The mixture A₅B₅C₃ in a one-dimensional trap, with contact forces

Five bosons A of mass 1, five bosons B of mass 1 and three bosons C of mass 6 move in ℝ, each with p²/2m + ½mx² (ħ = ω = 1). A pair at distance r has V = −0.25δ(r) for AA, V = −0.25δ(r) for AB, V = 0.5δ(r) for AC, V = −0.5δ(r) for BB, V = −0.75δ(r) for BC and V = −0.25δ(r) for CC. E is the ground-state energy.

Bounds, including those on the pairs' levels, are rounded outwards (lower ones down, upper ones up). The gap and percentages come from the printed numbers.

The total mass is 5 + 5 + 18 = 28. Post's identity makes H − 1/2 a sum of pair terms ½wp² + ½kr² + V, with k = mm′/28 and w = (m + m′)²/(28mm′). For gδ(r) the lowest level is η√(wk), where 2Γ(¾ − η/2)/Γ(¼ − η/2) = −γ and γ = g/(w³k)^¼.
pair | number | k | w | √(wk) | γ | η | level ≥
AA | 10 | 1/28 | 1/7 | 0.07143 | −2.4749 | −3.0233 | −0.2160
AB | 25 | 1/28 | 1/7 | 0.07143 | −2.4749 | −3.0233 | −0.2160
AC | 15 | 3/14 | 7/24 | 0.2500 | 1.852 | 1.0627 | 0.2656
BB | 10 | 1/28 | 1/7 | 0.07143 | −4.94975 | −12.2398 | −0.8743
BC | 15 | 3/14 | 7/24 | 0.2500 | −2.77746 | −3.8256 | −0.9564
CC | 3 | 9/7 | 1/7 | 0.42857 | −1.01036 | −0.35466 | −0.1520
So E ≥ 0.5 − 10 × 0.2160 − 25 × 0.2160 + 15 × 0.2656 − 10 × 0.8743 − 15 × 0.9564 − 3 × 0.1520 = −26.6210.

The internal kinetic energy of A₅, B₅ and C₃ can be reshared, since any normalized mix of pᵢ − P/N, pⱼ − P′/N′ and two species' relative momentum is conjugate to r, with P and P′ their total momenta. A share s from N bosons of total mass M gives like pairs w = 4s/M, and n unlike pairs √w = Σ√(s(N − 1)²/Mn) + √((M + M′)²/28MM′n). A gives 0.304 (was 5/28) to AA, 0.576 (was 5/28) to AB and 0.12 (was 9/14) to AC; B gives 0.065 (was 5/28) to AB, 0.338 (was 5/28) to BB and 0.597 (was 9/14) to BC; C gives 0.014 (was 5/28) to AC, 0.622 (was 5/28) to BC and 0.364 (was 9/14) to CC (0.17 s to optimize).
pair | w, rounded down | √(wk) | γ | η | level ≥
AA | 0.304 × 4/5 ≥ 0.24320 | 0.09320 | −1.66057 | −1.3000 | −0.1212
AB | [√(0.576 × 16/125) + √(0.065 × 16/125) + √(1/175)]² ≥ 0.19213 | 0.082836 | −1.981678 | −1.90495 | −0.1578
AC | [√(0.12 × 16/75) + √(0.014 × 2/135) + √(529/37800)]² ≥ 0.085673 | 0.1355 | 4.641 | 1.2825 | 0.1737
BB | 0.338 × 4/5 ≥ 0.27040 | 0.09827 | −3.06729 | −4.6780 | −0.4598
BC | [√(0.597 × 16/75) + √(0.622 × 2/135) + √(529/37800)]² ≥ 0.32623 | 0.2644 | −2.5537 | −3.2237 | −0.8524
CC | 0.364 × 2/9 ≥ 0.080888 | 0.3225 | −1.54789 | −1.1100 | −0.3580
Now E ≥ 0.5 − 10 × 0.1212 − 25 × 0.1578 + 15 × 0.1737 − 10 × 0.4598 − 15 × 0.8524 − 3 × 0.3580 = −20.5095.

From above take exp(−½Σar²), with a = 0.1 for AA, 0.056 for AB, 0.1 for AC, 0.45 for BB, 1.8 for BC and 5.2 for CC. A pair has ⟨r²⟩ = (1/2)R and ⟨δ⟩ = 1/√(πR), where R is its resistance in a network of conductances a. Modes within A have stiffness 5 × 0.1 + 5 × 0.056 + 3 × 0.1 = 1.08, within B have stiffness 5 × 0.056 + 5 × 0.45 + 3 × 1.8 = 7.93 and within C have stiffness 5 × 0.1 + 5 × 1.8 + 3 × 5.2 = 25.1. Energies are rounded up.
pair | R | (1/4)a(1/m + 1/m′) | (1/4)kR | ⟨V⟩ | all such pairs
AA | 2/1.08 ≈ 1.852 | 0.0500 | 0.0166 | −0.1036 | −0.3700
AB | (4/5)/1.08 + (4/5)/7.93 + 1/2.821 ≈ 1.196 | 0.0280 | 0.0107 | −0.1289 | −2.2550
AC | (4/5)/1.08 + (2/3)/25.1 + 1/2.831 ≈ 1.121 | 0.0292 | 0.0601 | 0.2665 | 5.3370
BB | 2/7.93 ≈ 0.2522 | 0.2250 | 0.0023 | −0.5617 | −3.3440
BC | (4/5)/7.93 + (2/3)/25.1 + 1/27.72 ≈ 0.1635 | 0.5250 | 0.0088 | −1.0464 | −7.6890
CC | 2/25.1 ≈ 0.07968 | 0.4334 | 0.0257 | −0.4996 | −0.1215
With the centre of mass, E ≤ −7.9425.

So −20.5095 ≤ E ≤ −7.9425. The gap 12.5670 is 40% of the trial state's Σ|⟨V⟩| = 31.1, and resharing closed 33% of Post's. Gaussians of the unrounded widths overshoot the reshared levels by totals of 0.6703 for AA, 1.9939 for AB, 2.5802 for AC, 1.6843 for BB, 4.7038 for BC and 0.4137 for CC, leaving 0.5208 for the trial state's extra kinetic energy and rounding. Attraction wins, as E is below the free 6.5. Without the trap this state has internal energy −10.009 or less, so some of the atoms bind by themselves.

Changing only AB gives:
V for AB | A's share to AB | Post | reshared | upper
0.25δ(r) | 0.159 | −19.186 | −13.013 | −2.675
−0.125δ(r) | 0.388 | −22.374 | −16.699 | −6.423
−0.5δ(r) | 0.737 | −43.079 | −30.184 | −11.733